A ring of 8 squares around 1/4 of a flux quantum

A B C
D ○ E
F G H

A flux f = 1/4 threads the hole ○, and the lettered unit squares are field-free, with Neumann walls. Bound the lowest eigenvalue λ₁ of the continuum magnetic Laplacian.

Bounds, including those on the difference between two levels, are rounded outwards (lower ones down, upper ones up). Gaps and that difference come from the printed bounds.

For an upper bound, let ψ have constant modulus, and let its phase change only across the strips from the hole to the outside: B, D, E and G of length 1. They add like resistors, to Σ1/length = 4, so λ₁ ≤ (π/2)²/(8×4) ≤ 0.0772.

From below, split ψ into its means on the squares and a remainder, which costs at least π². That gives 1/λ₁ ≤ 1/a + 1/π², where a is the lowest level of the squares' graph Laplacian, with the phase π/2 on FG. Less 0.0384, that matrix has these Gaussian pivots:

square | neighbours | diagonal | pivot
A | B D | 1.9616 | 1.962
B | A C | 1.9616 | 1.452
C | B E | 1.9616 | 1.273
D | A F | 1.9616 | 1.176
E | C H | 1.9616 | 1.111
F | D G | 1.9616 | 1.062
G | F H | 1.9616 | 1.020
H | E G | 1.9616 | 0.00024

All 8 are positive, so a > 0.0384 and λ₁ ≥ 0.0382. On Crouzeix–Raviart triangles of diameter h:

h | edges | Liu's bound | linear Ritz | gap/Ritz | time
1 | 56 | 0.0438 | 0.0577 | 24% | 10 ms
1/2 | 208 | 0.0469 | 0.0525 | 11% | 40 ms
1/4 | 800 | 0.0484 | 0.0506 | 4.3% | 50 ms
1/8 | 3136 | 0.04903 | 0.04990 | 1.7% | 0.2 s

Given Liu's bound on a higher level, Lehmann–Goerisch with quartic elements encloses two.

f | graph bound | given | λ₁ | λ₂ | strips' bound
1/16 | 0.00239 | λ₃ ≥ 0.823 | 0.003100 to 0.003101 | 0.6631 to 0.6634 | π²/2048 ≤ 0.00482
1/8 | 0.00962 | λ₃ ≥ 0.915 | 0.01239 to 0.01240 | 0.5817 to 0.5819 | π²/512 ≤ 0.0193
1/4 | 0.0382 | λ₃ ≥ 1.1 | 0.04945 to 0.04946 | 0.4326 to 0.4327 | π²/128 ≤ 0.0772
3/8 | 0.0853 | λ₃ ≥ 1.31 | 0.1107 to 0.1108 | 0.3034 to 0.3035 | 9π²/512 ≤ 0.174
7/16 | 0.114 | λ₃ ≥ 1.41 | 0.1503 to 0.1504 | 0.2468 to 0.2469 | 49π²/2048 ≤ 0.237
1/2 | 0.149 | λ₃ ≥ 1.51 | 0.195749 to 0.195758 | 0.195749 to 0.195758 | π²/32 ≤ 0.309

At f = 1/2 they differ by at most 0.005%.